A ferromagnet with one antiferromagnetic bond on the complete bipartite graph of 2 + 4 sites

For spins ½, Dᵢⱼ = 1/4 − Sᵢ·Sⱼ projects a pair on its singlet. Up to which K is the polarized state, of energy 0, a ground state?
  (a) H = 3D₁₃ + 2D₁₄ + D₁₅ + 2D₂₃ + D₂₄ + D₂₅ + D₂₆ − K·D₁₆
  (b) H = D₁₃ + D₁₄ + D₁₅ + D₁₆ + D₂₄ + D₂₅ + D₂₆ − K·D₂₃
  (c) H = D₁₃ + D₁₄ + D₁₅ + D₁₆ + 2D₂₃ + 2D₂₄ + 2D₂₅ − K·D₂₆
  (d) H = D₁₃ + 4D₁₄ + D₁₅ + 4D₂₃ + D₂₄ + 4D₂₅ + D₂₆ − K·D₁₆

Bounds are rounded outwards (lower ones down, upper ones up).

(a) By the octopus inequality of Caputo, Liggett and Richthammer, a star of positive couplings obeys Σᵢ JᵢDₖᵢ ≥ Σ JᵢJⱼDᵢⱼ/ΣJ, summed over the pairs of its ends, just as a star of conductances equals a mesh. Remove sites 3, 4, 5 and 2 in turn:
  3D₁₃ + 2D₂₃ ≥ (6/5)D₁₂
  2D₁₄ + D₂₄ ≥ (2/3)D₁₂, making (28/15)D₁₂
  D₁₅ + D₂₅ ≥ (1/2)D₁₂, making (71/30)D₁₂
  (71/30)D₁₂ + D₂₆ ≥ (71/101)D₁₆
So H ≥ (71/101 − K)D₁₆, whatever the number of flipped spins.

One flipped spin with amplitudes cᵢ has 2⟨ψ|Dᵢⱼ|ψ⟩ = (cᵢ − cⱼ)². Take the network's voltages, in reverse order: c₁ = 101, c₆ = 0,
  c₂ = (30c₆ + 71c₁)/101 = 71
  c₅ = (c₁ + c₂)/2 = 86
  c₄ = (2c₁ + c₂)/3 = 91
  c₃ = (3c₁ + 2c₂)/5 = 89
Then 2⟨ψ|H|ψ⟩ = 3·12² + 2·10² + 15² + 2·18² + 20² + 15² + 71² − 101²K = 7171 − 10201K. The threshold is exactly K = 71/101 ≈ 0.7030.

Subtracting the mean of c leaves this unchanged, and makes the squared norm 38840 − 438²/6 = 6866. At K = 1, then, the ground-state energy is at least 71/101 − 1 = −30/101 ≥ −0.2971 and at most (7171 − 10201)/(2·6866) = −1515/6866 ≤ −0.2206. Numerically (uncertified) it is −0.225.

(b) Remove sites 4, 5, 6 and 1 in turn:
  D₁₄ + D₂₄ ≥ (1/2)D₁₂
  D₁₅ + D₂₅ ≥ (1/2)D₁₂, making D₁₂
  D₁₆ + D₂₆ ≥ (1/2)D₁₂, making (3/2)D₁₂
  (3/2)D₁₂ + D₁₃ ≥ (3/5)D₂₃
So H ≥ (3/5 − K)D₂₃.

The voltages are c₂ = 5, c₃ = 0,
  c₁ = (2c₃ + 3c₂)/5 = 3
  c₆ = (c₁ + c₂)/2 = 4
  c₅ = (c₁ + c₂)/2 = 4
  c₄ = (c₁ + c₂)/2 = 4
Then 2⟨ψ|H|ψ⟩ = 3² + 1² + 1² + 1² + 1² + 1² + 1² − 5²K = 15 − 25K. The threshold is exactly K = 3/5 = 0.6.

The squared norm becomes 82 − 20²/6 = 46/3. At K = 1, then, the ground-state energy is at least 3/5 − 1 = −2/5 = −0.4 and at most (15 − 25)/(2·(46/3)) = −15/46 ≤ −0.3260. Numerically it is −0.336.

(c) Remove sites 3, 4, 5 and 1 in turn:
  D₁₃ + 2D₂₃ ≥ (2/3)D₁₂
  D₁₄ + 2D₂₄ ≥ (2/3)D₁₂, making (4/3)D₁₂
  D₁₅ + 2D₂₅ ≥ (2/3)D₁₂, making 2D₁₂
  2D₁₂ + D₁₆ ≥ (2/3)D₂₆
So H ≥ (2/3 − K)D₂₆.

The voltages are c₂ = 9, c₆ = 0,
  c₁ = (c₆ + 2c₂)/3 = 6
  c₅ = (c₁ + 2c₂)/3 = 8
  c₄ = (c₁ + 2c₂)/3 = 8
  c₃ = (c₁ + 2c₂)/3 = 8
Then 2⟨ψ|H|ψ⟩ = 2² + 2² + 2² + 6² + 2·1² + 2·1² + 2·1² − 9²K = 54 − 81K. The threshold is exactly K = 2/3 ≈ 0.6667.

The squared norm becomes 309 − 39²/6 = 111/2. At K = 1, then, the ground-state energy is at least 2/3 − 1 = −1/3 ≥ −0.3334 and at most (54 − 81)/(2·(111/2)) = −9/37 ≤ −0.2432. Numerically it is −0.249.

(d) Remove sites 3, 4, 5 and 2 in turn:
  D₁₃ + 4D₂₃ ≥ (4/5)D₁₂
  4D₁₄ + D₂₄ ≥ (4/5)D₁₂, making (8/5)D₁₂
  D₁₅ + 4D₂₅ ≥ (4/5)D₁₂, making (12/5)D₁₂
  (12/5)D₁₂ + D₂₆ ≥ (12/17)D₁₆
So H ≥ (12/17 − K)D₁₆.

The voltages are c₁ = 17, c₆ = 0,
  c₂ = (5c₆ + 12c₁)/17 = 12
  c₅ = (c₁ + 4c₂)/5 = 13
  c₄ = (4c₁ + c₂)/5 = 16
  c₃ = (c₁ + 4c₂)/5 = 13
Then 2⟨ψ|H|ψ⟩ = 4² + 4·1² + 4² + 4·1² + 4² + 4·1² + 12² − 17²K = 204 − 289K. The threshold is exactly K = 12/17 ≈ 0.7059.

The squared norm becomes 1027 − 71²/6 = 1121/6. At K = 1, then, the ground-state energy is at least 12/17 − 1 = −5/17 ≥ −0.2942 and at most (204 − 289)/(2·(1121/6)) = −255/1121 ≤ −0.2274. Numerically it is −0.231.